Closed-form bounds for a C₁₇H₁₃ radical with three hexagons in the Hubbard model

The molecule is C₁₇H₁₃, with the SMILES [CH2]c1cc2ccccc2c2c(C=C)cccc12. Its 17 carbons, numbered in that order, have one π orbital each, and the 19 bonds are 1–2–…–13, 14–15–16–17, 2–17, 4–9, 10–17 and 11–14. The Hamiltonian is H = −t Σ hᵢⱼ + U Σ nᵢ↑nᵢ↓, where hᵢⱼ = Σσ (c†ᵢσ cⱼσ + h.c.) hops along a bond. Here t = 1 and U = 2, so energies are in units of t.

We bracket E₀, the lowest energy of this finite lattice model with 17 π electrons, from the bond graph and its spectrum. Working figures are rounded, while bounds come from interval arithmetic.

Bounds are rounded outwards (lower ones down, upper ones up), and working figures to the nearest. Gaps and percentages come from the printed bounds, and a percentage after “at least” is rounded down.

The graph is bipartite, with the nine atoms 1, 3, 5, 7, 9, 11, 13, 15 and 17 on one sublattice and eight on the other, so by Lieb's theorem the ground state has spin 1/2. Its adjacency matrix A has one zero eigenvalue, and the others are ±x, where y = x² solves y⁸ − 19y⁷ + 144y⁶ − 567y⁵ + 1263y⁴ − 1620y³ + 1157y² − 415y + 57 = 0. So x = 2.4972, 2.0094, 1.7735, 1.3668, 1.2629, 1.0955, 0.7450 and 0.6022. Dropping the repulsion gives E₀ ≥ −2Σx ≥ −22.706.

Langer and Mattis's bound splits H − 8.5 by spin, into two copies of Tσ + 0.5Σsᵢ(nᵢσ − ½), where Tσ is one spin's hopping and sᵢ = 2nᵢ,−σ − 1 = ±1 is conserved. With s the diagonal matrix of those signs, each is at least −½tr√(A² + 0.25 − 0.5(As + sA)). Changing sign on one sublattice reverses only the last term, so by concavity it can be dropped:
E₀ ≥ 8.5 − tr√(A² + 0.25) ≈ 8.5 − 2(2.5468 + 2.0707 + 1.8426 + 1.4554 + 1.3583 + 1.2042 + 0.8972 + 0.7827) − 0.5 = −16.3158, and the certified bound is E₀ ≥ −16.316.

Counting closed walks avoids the eigenvalues. From tr A² = 38, Jensen's inequality gives E₀ ≥ 8.5 − 17√(38/17 + 0.25) ≥ −18.301. The graph has 19 bonds, 27 two-bond paths, 39 three-bond paths, six three-armed stars and three 6-cycles, so tr A⁴ = 2×19 + 4×27 = 146 and tr A⁶ = 2×19 + 12×27 + 6×39 + 12×6 + 12×3 = 704. The Gauss rule with these moments of y = x² has nodes at the roots of 173y² − 1070y + 906, 1.0125 and 5.1725, with weights 12.0029 and 4.9971. It can only overestimate √(y + 0.25), whose fourth derivative is negative, so E₀ ≥ −16.623, which recovers 85% of the 1.985 that Jensen lost.

For upper bounds, let the two spins fill the negative levels of −A with opposite staggered potentials ±Δ. At Δ = 0.3, with ω = √(x² + Δ²), each eigenvalue ±x contributes −x²/ω to the hopping energy and Δ/ω to the total staggered moment.

x | eigenvalues | ω | x²/ω | Δ/ω
2.4972 | 2 | 2.5152 | 2.4793 | 0.1193
2.0094 | 2 | 2.0317 | 1.9873 | 0.1477
1.7735 | 2 | 1.7987 | 1.7487 | 0.1668
1.3668 | 2 | 1.3993 | 1.3351 | 0.2144
1.2629 | 2 | 1.2980 | 1.2287 | 0.2311
1.0955 | 2 | 1.1358 | 1.0566 | 0.2641
0.7450 | 2 | 0.8031 | 0.6911 | 0.3736
0.6022 | 2 | 0.6728 | 0.5390 | 0.4459
0.0000 | 1 | 0.3000 | 0.0000 | 1.0000

The hopping energy is −22.1316, and the moment per atom is m = 0.28975. Each atom's double occupancy is (1 − mᵢ²)/4, and uneven moments only lower the total, so this spin-density wave's repulsion is at most 8.5(1 − m²) ≈ 7.7864, and E₀ ≤ −14.345. A self-consistent unrestricted determinant reaches −14.457, with |n↑ − n↓| = 0.70 (1), 0.42 (3), 0.33 (13), 0.23 (2, 12), 0.19 (5), 0.18 (16), 0.17 (7, 14), 0.15 (8, 9), 0.14 (6, 10, 11, 15) and 0.13 (4, 17) on the atoms in brackets.

A product of singlets puts the six-electron ground state on the hexagons {4, 5, 6, 7, 8, 9} and {10, 11, 14, 15, 16, 17} (at most −5.4094 each) and the two-electron one on 2–3 and 12–13 (1 − √5 = −1.2361 each), and leaves one electron on atom 1. The other five bonds average to zero, so E₀ ≤ −13.290.

With the unrestricted determinant, −16.316 ≤ E₀ ≤ −14.457, a gap of 13% of that state's binding energy from separate atoms. A matrix-product state of bond dimension 200 reaches −15.519, so at least 57% of that gap is on the upper side. Redoing the closed-form constructions at other U gives:

U | E₀ ≥ | ≤ spin-density wave | ≤ product of singlets | gap to the best of these
0.5 | −20.813 | −20.587 | −18.081 | 1.1%
1 | −19.129 | −18.479 | −16.325 | 3.5%
4 | −12.346 | −8.701 | −8.994 | 37%
8 | −7.998 | −4.636 | −5.040 | 59%
16 | −4.501 | −2.360 | −2.613 | 72%